Pairing of 10 active electrons in shells of a circular disc: quasi-spin bounds

Above 15 frozen levels, the model keeps five levels at ε = 0, 0.4, 1.4, 1.7, 3.4 (in model units), with room for Ω = 2, 1, 2, 2, 2 time-reversed pairs. All 10 electrons are paired (seniority 0). With p_j pairs in level j, and S₊ = Σ S_j₊ creating a pair in any state,
H = 0.8 p₂ + 2.8 p₃ + 3.4 p₄ + 6.8 p₅ − G S₊S₋, G = 0.2.
Bound the lowest energy E in this sector.

Bounds are rounded outwards (lower ones down, upper ones up), and the terms that go into them to the safe side. Gaps come from the printed numbers, unless stated otherwise.

The levels are quasi-spins 1, 1/2, 1, 1, 1, with S_j₊S_j₋ = p_j(Ω_j − p_j + 1). The Fermi sea p = (2, 1, 2, 0, 0) gives E ≤ 6.4 − 0.2·(2·1 + 1·1 + 2·1) = 5.4. The total quasi-spin is ≤ 9/2, so its Casimir gives S₊S₋ ≤ 5·5 = 25 and E ≥ 6.4 − 0.2·25 = 1.4. The state φ that attains 25 fills each level to 5/9, and has energy (5/9)·26.8 − 5 ≤ 9.889.

Schur complement. The state φ draws 5 of 9 places without replacement, so its energy variance is (5·4/8)·[131.92/9 − (26.8/9)²] ≤ 14.4766. Orthogonal to φ the quasi-spin is ≤ 7/2, so S₊S₋ ≤ 4·4 and H ≥ 6.4 − 0.2·16 = 3.2. With φ's energy rounded down, the lower root of (9.8888 − E)(3.2 − E) = 14.4766 gives E ≥ 1.478.

Pair vibrations (RPA). Close the lowest two levels, with three pairs and energy 0.8. Let b = S_j₋/√Ω_j above and S_j₊/√Ω_j below. Then b†b is at most the number of excitations and [b, b†] ≤ 1, so Bogoliubov's sum of squares for true bosons, if stable, still bounds H from below. Give the bosons the coupling 0.14, and bound the other 0.06 of G by the Casimir. The modes solve
2/z + 1/(z − 0.8) + 2/(2.8 − z) + 2/(3.4 − z) + 2/(6.8 − z) = 1/0.14.
At z = 2.2135 the left side is at most 0.90355 + 0.70747 + 3.41006 + 1.68564 + 0.43607 < 1/0.14, so this chemical potential is stable, and the roots below that are ≤ 0.2738 and 1.1396. Their shifts from the closed levels give the zero-point energy, and the two extra pairs count at the chemical potential, so E ≥ 0.8 + 2·2.2135 − (0.2738 − 0) − (1.1396 − 0.8) − 0.06·25 ≥ 3.113.

Two-level pieces. Write H as a sum of four pieces, each with one step of the spectrum and a share of G, so that E is at least the sum of their minima. With q pairs above level k, a piece is tridiagonal in q, for two quasi-spins that Perron–Frobenius makes maximal.
k | piece | quasi-spins | q | lowest ≥
1 | 0.8 q − 0.002 S₊S₋ | 1, 7/2 | 3 to 5 | 2.3658
2 | 2 q − 0.078 S₊S₋ | 3/2, 3 | 2 to 5 | 2.8651
3 | 0.6 q − 0.054 S₊S₋ | 5/2, 2 | 0 to 4 | −0.4916
4 | 3.4 q − 0.066 S₊S₋ | 7/2, 1 | 0 to 2 | −1.0306
Piece 1 has diagonal (2.366, 3.164, 3.97) and off-diagonal −0.002·(√32, √30). Shifted by −2.3658, its pivots are 0.000200, 0.158, 1.6 > 0.
Piece 2 has diagonal (2.986, 4.752, 6.83, 9.22) and off-diagonal −0.078·(6, √48, √30). Shifted by −2.8651, its pivots are 0.121, 0.0753, 0.0860, 4.2 > 0.
Piece 4 has diagonal (−0.99, 2.212, 5.678) and off-diagonal −0.066·(√30, √32). Shifted by 1.0306, its pivots are 0.0406, 0.0239, 0.87 > 0.
Summing all four, E ≥ 3.708.

Barta. No off-diagonal element of H is positive, so E is at least the least local energy Hψ/ψ of any ψ > 0. With the amplitude Π x_j^p_j on each placement of the 5 pairs, Hψ/ψ = Σ 2ε_j p_j − G[5 + (Σ p_j/x_j)(Σ (Ω_j − p_j) x_j)]. For x = 1, 1, 0.46, 0.28, 0.12, the five lowest of the 35 fillings p and the highest are
(0, 0, 1, 2, 2): 23.2 − 0.2·(5 + 25.9835·3.46) ≥ 4.219
(2, 1, 2, 0, 0): 6.4 − 0.2·(5 + 7.3479·0.8) ≥ 4.224
(2, 1, 0, 2, 0): 7.6 − 0.2·(5 + 10.1429·1.16) ≥ 4.246
(2, 1, 1, 1, 0): 7 − 0.2·(5 + 8.7454·0.98) ≥ 4.285
(2, 0, 1, 2, 0): 9.6 − 0.2·(5 + 11.3168·1.7) ≥ 4.752
(1, 1, 1, 0, 2): 17.2 − 0.2·(5 + 20.8406·2.02) ≥ 7.780
So E ≥ 4.219.

The projected BCS state (S₁₊ + 0.79 S₂₊ + 0.3 S₃₊ + 0.17 S₄₊ + 0.043 S₅₊)⁵|0⟩/5! has a squared norm of about 0.0142, the t⁵ coefficient of (1 + t)² (1 + 0.6241 t) (1 + 0.09 t)² (1 + 0.0289 t)² (1 + 0.001849 t)². It has ⟨p⟩ ≈ 1.94, 0.950, 1.39, 0.672, 0.0510 and, from unrounded values, Σ 2ε_j⟨p_j⟩ ≤ 7.28299 and ⟨S₊S₋⟩ ≥ 13.32525, so E ≤ 7.28299 − 0.2·13.32525 ≤ 4.6180. Barta's least and greatest local energies Hψ/ψ for a converged ψ > 0 (35 components, 10 ms) give 4.6039 ≤ E ≤ 4.6040, with ⟨p⟩ ≈ 1.94, 0.952, 1.39, 0.667, 0.0515. That upper bound is a gain of 0.796 on the sea, of which this projected state misses 1.8%.

The column G = 0.2 gives the gap from each lower bound above to 4.6040, as a share of that gain. The other two use their own gains, and retuned, unrounded bounds.
method | G = 0.05 | G = 0.2 | G = 0.8 | time
Casimir | 2897% | 403% | 69% | <1 ms
Schur | 6089% | 393% | 27% | <1 ms
bosons | 33% | 187% | 51% | 80 ms
two-level pieces | 426% | 113% | 9.7% | 70 ms
Barta | 147% | 48% | 5.9% | 40 ms